Size consistency of a 2-RDM bound: one S–F σ bond and two lone pairs of the molecule F[SH2]F with its S–F3 bond stretched to 3.30 Å, far from 3 electrons in 4 orbitals of the radical [C]1=C[SiH2]1

A. The molecule F₂H₂S (SMILES F[SH2]F, with its heavy atoms numbered from the left), with its S–F3 bond stretched from 1.73 to 3.30 Å. Bond lengths in Å: F1–S 1.73. We keep 6 electrons in 4 localized RHF/6-31G orbitals, and freeze the other 30. Filled in the mean field: 1 = σ(F1–S), 2 = p(F1), 3 = p(F3). Empty: 4 = σ*(F1–S).

B. The radical C₂H₃Si (SMILES [C]1=C[SiH2]1, with its heavy atoms numbered from the left). Bond lengths in Å: C1–C2 1.29; C1–Si 1.88. We keep 3 electrons in 4 localized ROHF/cc-pVDZ orbitals of the doublet, and freeze the other 26. Filled in the mean field: 5 = σ(C1–C2). Half filled: 6 = sp(C1) + p(Si). Empty: 7 = σ*(C1–C2), 8 = outer σ(C1–C2). Outer orbitals lie beyond the valence shells.

H = Σ h_pq E_pq + ½ Σ (pq|rs)(E_pq E_rs − δ_qr E_ps), where E_pq = a_p†a_q + b_p†b_q, and a and b annihilate up and down electrons. Our bounds are for this finite model, defined by these rounded integrals, with h_pq = h_qp, (pq|rs) = (qp|rs) = (rs|pq) and all others zero. All energies are in millihartree.
h11 = −3305, h22 = −3224, h33 = −1567, h44 = −2181, h55 = −1997, h66 = −1050, h77 = −645, h88 = −481, h13 = −70, h14 = −541, h23 = 4, h24 = 12, h34 = −128, h56 = 22, h57 = −50, h58 = 180, h67 = −25, h68 = −12, h78 = 20
(11|11) = 729, (11|22) = 683, (11|33) = 146, (11|44) = 512, (22|22) = 906, (22|33) = 125, (22|44) = 465, (33|33) = 725, (33|44) = 224, (44|44) = 444, (55|55) = 746, (55|66) = 381, (55|77) = 673, (55|88) = 470, (66|66) = 373, (66|77) = 393, (66|88) = 317, (77|77) = 670, (77|88) = 439, (88|88) = 378
(12|12) = 45, (13|13) = 7, (14|14) = 157, (23|23) = 1, (24|24) = 18, (34|34) = 66, (56|56) = 25, (57|57) = 133, (58|58) = 66, (67|67) = 24, (68|68) = 16, (78|78) = 27
(11|12) = −1, (11|13) = 22, (11|14) = 159, (11|23) = −1, (11|24) = −4, (11|34) = 85, (22|12) = −1, (22|13) = 37, (22|14) = 228, (22|23) = −2, (22|24) = −6, (22|34) = 76, (33|13) = 13, (33|14) = −28, (33|23) = −1, (33|24) = 1, (33|34) = −161, (44|12) = −2, (44|13) = 2, (44|14) = 44, (44|24) = −2, (44|34) = 53, (55|56) = −36, (55|57) = 9, (55|58) = −145, (55|67) = 27, (55|68) = 12, (55|78) = −13, (66|56) = 13, (66|57) = 42, (66|58) = −39, (66|67) = −13, (66|68) = −18, (66|78) = −5, (77|56) = −33, (77|57) = 11, (77|58) = −128, (77|67) = 10, (77|68) = 1, (77|78) = −10, (88|56) = −3, (88|57) = 16, (88|58) = −50, (88|67) = 13, (88|68) = 6, (88|78) = −8
(12|23) = 4, (12|24) = 24, (12|34) = −1, (13|14) = 30, (13|24) = −1, (13|34) = −6, (14|23) = −1, (14|24) = −3, (14|34) = 10, (23|24) = 3, (56|57) = 29, (56|58) = 13, (56|67) = 1, (56|68) = −6, (56|78) = −7, (57|58) = −8, (57|67) = −23, (57|68) = −18, (57|78) = −40, (58|67) = −7, (58|68) = 1, (58|78) = 7, (67|68) = 7, (68|78) = 6

A and B are so far apart that they don't interact, but we treat them as one system, so N = 9. Does the error of a lower bound add over the two, and how cheaply can we bound the energy E of the lowest doublet to within 0.07, using no density matrix that covers a whole molecule? The variational 2-RDM (two-electron reduced density matrix) lower bound, or bootstrap, is a semidefinite program. Its unknowns are the one- and two-body moments (expectation values), and it minimizes ⟨H⟩ under conditions that the true state meets. The moments that it finds, the minimizer, need not be those of any state. They can be taken real, and averaged over spin rotations, the changes of orbitals' signs that leave H unchanged and a common phase of A's orbitals. For an open shell, averaging over rotations makes the program smaller but the bound weaker. We start with the sum rules ⟨N⟩ = 9, ⟨E_pq N⟩ = 9⟨E_pq⟩ and ⟨S²⟩ = ¾, and with ⟨O†O⟩ ≥ 0 for every O that removes two electrons (the P condition), adds two (Q) or moves one (G). At each step we try further conditions, going on to larger ones, up to a limit, if none gains much. We shortlist them by their results, and from that list keep the cheapest that meets the target, or else the cheapest that gains at least two thirds as much as the best.

For orbital 1, say, α1 = a1†a1, β1 = b1†b1, α1′ = 1 − α1, n1 = E11, m1 = 2 − n1, q1 = n1 − 1, S1 is its spin, and z1, s1 and d1 project on zero, single and double occupation. A configuration lists the number of electrons in each orbital. The upper bound comes from a trial state, here the lowest doublet eigenvector, at −13718.233. Its main configurations, with their weights rounded down, are 22202100 95.1%, 22112100 1.8%, 02222100 1.2%, 22022100 1.1%, 22200120 0.23%, 12122100 0.23%. Numbers are computed in floating point unless they are called proved. Proved bounds are rounded outwards. Unproved energies and gains can be off by 1 in their last digit, as we round them so that they add up. Working uses the printed numbers, an expectation value given without working uses the unrounded moments, and a 0 may be a small number rounded.

The best way to share the electrons is A with 6 electrons and spin 0, at −10147.7994, and B with 3 electrons and spin ½, at −3570.4334. On each alone, P, Q and G leave gaps of 0.000 and 0.367, which add up to 0.367. H has no terms that link A and B, so equally good minimizers can differ in the moments that do, and a difference or violation there may cost no energy.

Step 1. P, Q and G give −13718.846, which leaves a gap of 0.613. We show a few of the moments, rounded, in units of 10⁻⁵. We mostly pick ones that differ a lot from the trial state's, or that a test below depends on.
moment | meaning | trial state | minimizer
z5 | σ(C1–C2) of B empty | 342 | 355
m5n7 | holes in σ(C1–C2) of B times electrons in σ*(C1–C2) of B | 1077 | 1163
m5n8 | holes in σ(C1–C2) of B times electrons in outer σ(C1–C2) of B | 286 | 362
n4m5 | electrons in σ*(F1–S) of A times holes in σ(C1–C2) of B | 51 | 1417
n4q6 | electrons in σ*(F1–S) of A times excess electrons in orbital 6 | 0 | 892
S5·S6 | spin correlation of σ(C1–C2) of B and orbital 6 | −1 | 69
E43 | an electron from p(F3) of A to σ*(F1–S) of A | 17103 | 17253
Against the trial state, the minimizer changes the terms of H that move no electrons by +1.37. Among the others, it saves most on moving an electron from p(F3) of A to σ*(F1–S) of A (−0.53), then a pair from σ(F1–S) of A to σ*(F1–S) of A (−0.30), then two electrons from σ(C1–C2) of B and orbital 6 to σ*(C1–C2) of B (−0.26).

From the trial state to the minimizer, A's mean number of electrons goes 6.0000 → 5.9986, its variance 0.0000 → 0.0004 and its squared spin 0.0000 → 0.0012. A's energy changes by −0.021, and B's by −0.592.

To find the numbered tests, we scan thousands of simple inequalities at the minimizer, and pick a few that it breaks, favouring short ones with a large estimated gain. For contrast, we sometimes add one that it meets.

(1) The spin of orbital 6 can couple to σ(C1–C2) of B only while that holds one electron, and S5·S6 is −¾ in a singlet and ¼ in a triplet. So S5·S6 ≤ ¼ s5.
⟨¼ s5 − S5·S6⟩ = ¼(6) − 69 = −67.5, which is impossible. The trial state gives 7.9.

(2) X = q6 + n7 + n8 − m5, the electrons in molecule B less 3, takes integer values, so X² ≥ X.
⟨X⟩ = ⟨q6 + n7 + n8 − m5⟩ = 71 + 593 + 197 − 716 = 145
⟨X²⟩ = ⟨1 + m5 + n7 + n8 + 2 z5 − s6 + 2 d7 + 2 d8 − 2 m5q6 − 2 m5n7 − 2 m5n8 + 2 q6n7 + 2 q6n8 + 2 n7n8⟩ = 100000 + 716 + 593 + 197 + 2(355) − 99893 + 2(280) + 2(86) − 2(24) − 2(1163) − 2(362) + 2(−56) + 2(2) + 2(95) = 39
⟨½X(X − 1)⟩ = ½(39) − ½(145) = −53, which is impossible. The trial state gives 0.

Erdahl's T1 condition is ⟨O†O + OO†⟩ ≥ 0 for any sum O of products of three annihilators. The three-body terms cancel. T2 is like T1, but for products of a creator followed by two annihilators. T2′ extends T2 by letting each of its two squares add its own single annihilators, on any of the same orbitals, to O. Braces limit O to some orbitals. Three sets in braces give the orbitals for each of O's three factors. Doublet or quartet limits O to that spin.
A condition's cost is its number of Lagrange multipliers: one for an equation or inequality, and r(r + 1)/2 for each spin block with r rows, which makes 6304 for P, Q and G. Its least eigenvalue is that of its matrix at the current minimizer, in the moments' units, with a row for each distinct product of operators. Its gain is the rise in the bound when we add it and solve again.
We usually include T1 or T2 on one whole molecule, drawn at random. To search for good orbitals for another condition, we estimate the gains of many choices, solve with up to three of the most promising, and list the best. Other candidates may just take the orbitals of a numbered test. In all we solve with 13 conditions, and list 9.
condition | cost | least eigenvalue | gain
(1) alone | 1 | – | 0.014
(2) alone | 1 | – | 0.025
(1) for every choice of orbitals | 56 | – | 0.027
T1 on {1,2,3,4} | 220 | −86 | 0.157
T1 on {5,6,7,8} | 220 | −105 | 0.308
T2 on {5,6,7} | 423 | −140 | 0.200
quartet T2 on {3,4}†{1,4,5,7,8}{3,4,5,7,8} | 465 | −180 | 0.027
T2′ on {5,6,7} | 606 | −141 | 0.208
T2 on {5,7,8}†{5,6,7}{5,6,7,8} | 1206 | −156 | 0.351
We keep T1 on {5,6,7,8}, and the gap falls to 0.305.

Step 2.
moment | meaning | trial state | minimizer
z5 | σ(C1–C2) of B empty | 342 | 356
m3m5 | holes in p(F3) of A times holes in σ(C1–C2) of B | 31 | 668
m3n4 | holes in p(F3) of A times electrons in σ*(F1–S) of A | 6825 | 7122
n4m5 | electrons in σ*(F1–S) of A times holes in σ(C1–C2) of B | 51 | 1130
E43 | an electron from p(F3) of A to σ*(F1–S) of A | 17103 | 17224

A's mean number of electrons goes 6.0000 → 5.9993, its variance 0.0000 → 0.0003 and its squared spin 0.0000 → 0.0011. A's energy changes by −0.092, and B's by −0.213.

(3) W = S5·S7 − 3 S5·S8 vanishes unless σ(C1–C2) of B has an unpaired electron. If only orbital 7 has one too, W ≥ −¾, and if only 8 has, W ≥ −¾. If both have, W is −½ in the quartet and ½ ± ½√13 in the doublets. So, rounding down, W ≥ −(11/8) s5.
⟨(11/8) s5 + S5·S7 − 3 S5·S8⟩ = −7, which is impossible. The trial state gives 21.9. Mixing in 7/28.9 ≈ 24% of the trial state would repair it, so alone it can close at most that much of the gap.

(4) X = α4 + β4 − α1′ − α3′ takes integer values, so X(X − 1) ≥ 0.
⟨½X(X − 1)⟩ = ⟨α1′ + α3′ + α1′α3′ − α1′α4 − α1′β4 − α3′α4 − α3′β4 + α4β4⟩ = 1380 + 2291 + 27 − 1380 − 1353 − 2286 − 1275 + 2557 = −39, which is impossible. The trial state gives 16.5.

We can ask that a few orbitals have a positive reduced density matrix, with only the electron numbers and spins that the other orbitals can complete. Its higher moments are new unknowns, shared with any other condition on those orbitals. A density matrix has a row for each allowed state. Higher moments are chosen to make the least eigenvalue as large as possible, even where kept conditions share them.
We solve with 15 conditions, and list 11.
condition | cost | least eigenvalue | gain
(3) alone | 1 | – | 0.005
T1 on {1}{2,3,4}{1,2,3,4} | 84 | −82 | 0.149
density matrix of {1,3,4} | 105 | −4.3 | 0.118
(4) for every choice of orbitals | 168 | – | 0.025
quartet T2 on {3,4}†{1,3,4}{2,3,4,5,8} | 300 | −104 | 0.022
(3) for every choice of orbitals | 336 | – | 0.006
T2 on {1,3,4}†{1,3}{1,3,4} | 345 | −29 | 0.045
T2 on {5,6,7} | 423 | −12 | 0.054
T2 on {5,7,8}†{5,6,7}{5,6,7,8} | 1206 | −17 | 0.095
quartet T2 on {1,5,6,7,8} | 1275 | −15 | 0.112
T2 on {1,2,3,4} | 2380 | −64 | 0.125
We keep T1 on {1}{2,3,4}{1,2,3,4}, and the gap falls to 0.156.

Step 3. The unit is now 10⁻⁶.
moment | meaning | trial state | minimizer
z5 | σ(C1–C2) of B empty | 3424 | 3548
n4m5 | electrons in σ*(F1–S) of A times holes in σ(C1–C2) of B | 507 | 10426
n4n7 | electrons in σ*(F1–S) of A times electrons in σ*(C1–C2) of B | 396 | 6727
S5·S8 | spin correlation of σ(C1–C2) of B and outer σ(C1–C2) of B | 34 | 44
E85² | a pair from σ(C1–C2) of B to outer σ(C1–C2) of B | −50769 | −52071

A's mean number of electrons goes 6.0000 → 5.9994, its variance 0.0000 → 0.0002 and its squared spin 0.0000 → 0.0007. A's energy changes by +0.050, and B's by −0.206.

(5) Let T = S5 + S6 + S8, the spin of σ(C1–C2) of B, orbital 6 and outer σ(C1–C2) of B, and X = s6 − s5 − s8. If just 6 is singly occupied, X = 1 and a spin is left over, so T² ≥ ¾. Otherwise X ≤ 0. So T² ≥ ¾X.
⟨T² − ¾X⟩ = ⟨(3/2) s5 + (3/2) s8 + 2 S5·S6 + 2 S5·S8 + 2 S6·S8⟩ = (3/2)(81) + (3/2)(203) + 2(−73) + 2(44) + 2(−101) = 166, so it holds. The trial state gives 727.

(6) W = S5·S7 − S5·S8 vanishes unless σ(C1–C2) of B has an unpaired electron. If only orbital 7 has one too, W ≥ −¾, and if only 8 has, W ≥ −¼. If both have, W is 0 in the quartet and ±½√3 in the doublets. So, rounding down, W ≥ −⅞ s5.
⟨⅞ s5 + S5·S7 − S5·S8⟩ = ⅞(81) + (−53) − 44 ≈ −26.1, which is impossible. The trial state gives 149.

(7) The spin of outer σ(C1–C2) of B can couple to σ(C1–C2) of B only while that holds one electron. So S5·S8 ≤ ¼ s5.
⟨¼ s5 − S5·S8⟩ = ¼(81) − 44 = −23.75, which is impossible. The trial state gives 35. So alone it can close at most 23.75/58.75 ≈ 40% of the gap.

We solve with 15 conditions, and list 11.
condition | cost | least eigenvalue | gain
(7) alone | 1 | – | 0.007
T1 on {3}{8}{1,3,4} | 18 | −302 | 0.000
(7) for every choice of orbitals | 56 | – | 0.007
density matrix of {5,6,8} | 105 | −11 | 0.047
quartet T2 on {5,6,7,8} | 300 | −144 | 0.107
(6) for every choice of orbitals | 336 | – | 0.003
T2 on {5,6,7,8}†{5}{6,7,8} | 378 | −160 | 0.081
T2 on {5,6,7} | 423 | −115 | 0.053
T2′ on {5,6,7} | 606 | −115 | 0.054
T2 on {1,2,3,4} | 2380 | −214 | 0.026
T2 on {5,6,7,8} | 2380 | −220 | 0.137
We keep quartet T2 on {5,6,7,8}, and the gap falls to 0.049.

In place of our additions, the density matrices of {1,2,3,4} and {5,6,7,8} would treat each molecule exactly, cost 1888 and leave 0.000. Since H conserves A's number of electrons, we could also fix it with further sum rules, and take the least of the bounds for all possible numbers. For those nearest the trial state's, P, Q and G alone then give −13396.382 for 5, −13718.600 for 6 and −13416.361 for 7.

Our three additions cost 604, and meet the target. Leaving out each addition in turn would lose 0.126, 0.144 and 0.107. For comparison, P, Q and G would leave 0.153 with all of T1 at a cost of 15792, or 0.000 with all of T2′ at a cost of 164856.

For the member of the multiplet with Sz = S, which S₊ annihilates, instead of the average over rotations, P, Q and G alone would cost 18200 and leave an energy gap of 0.253.

For the conditions that we kept, the Lagrange multipliers write H as a constant plus terms with nonnegative expectation values (a sum-of-squares certificate, too long to print). Rounding them and the trial state, checking in exact arithmetic and rounding the result outwards proves −13718.282 ≤ E ≤ −13718.232.
Evaluating the certificate in the trial state shows where the remaining gap is, rounded so as to add up: 0.002 in P, 0.019 in G, 0.012 in T1 on {5,6,7,8}, 0.003 in T1 on {1}{2,3,4}{1,2,3,4} and 0.013 in quartet T2 on {5,6,7,8}. The other condition has under 0.001.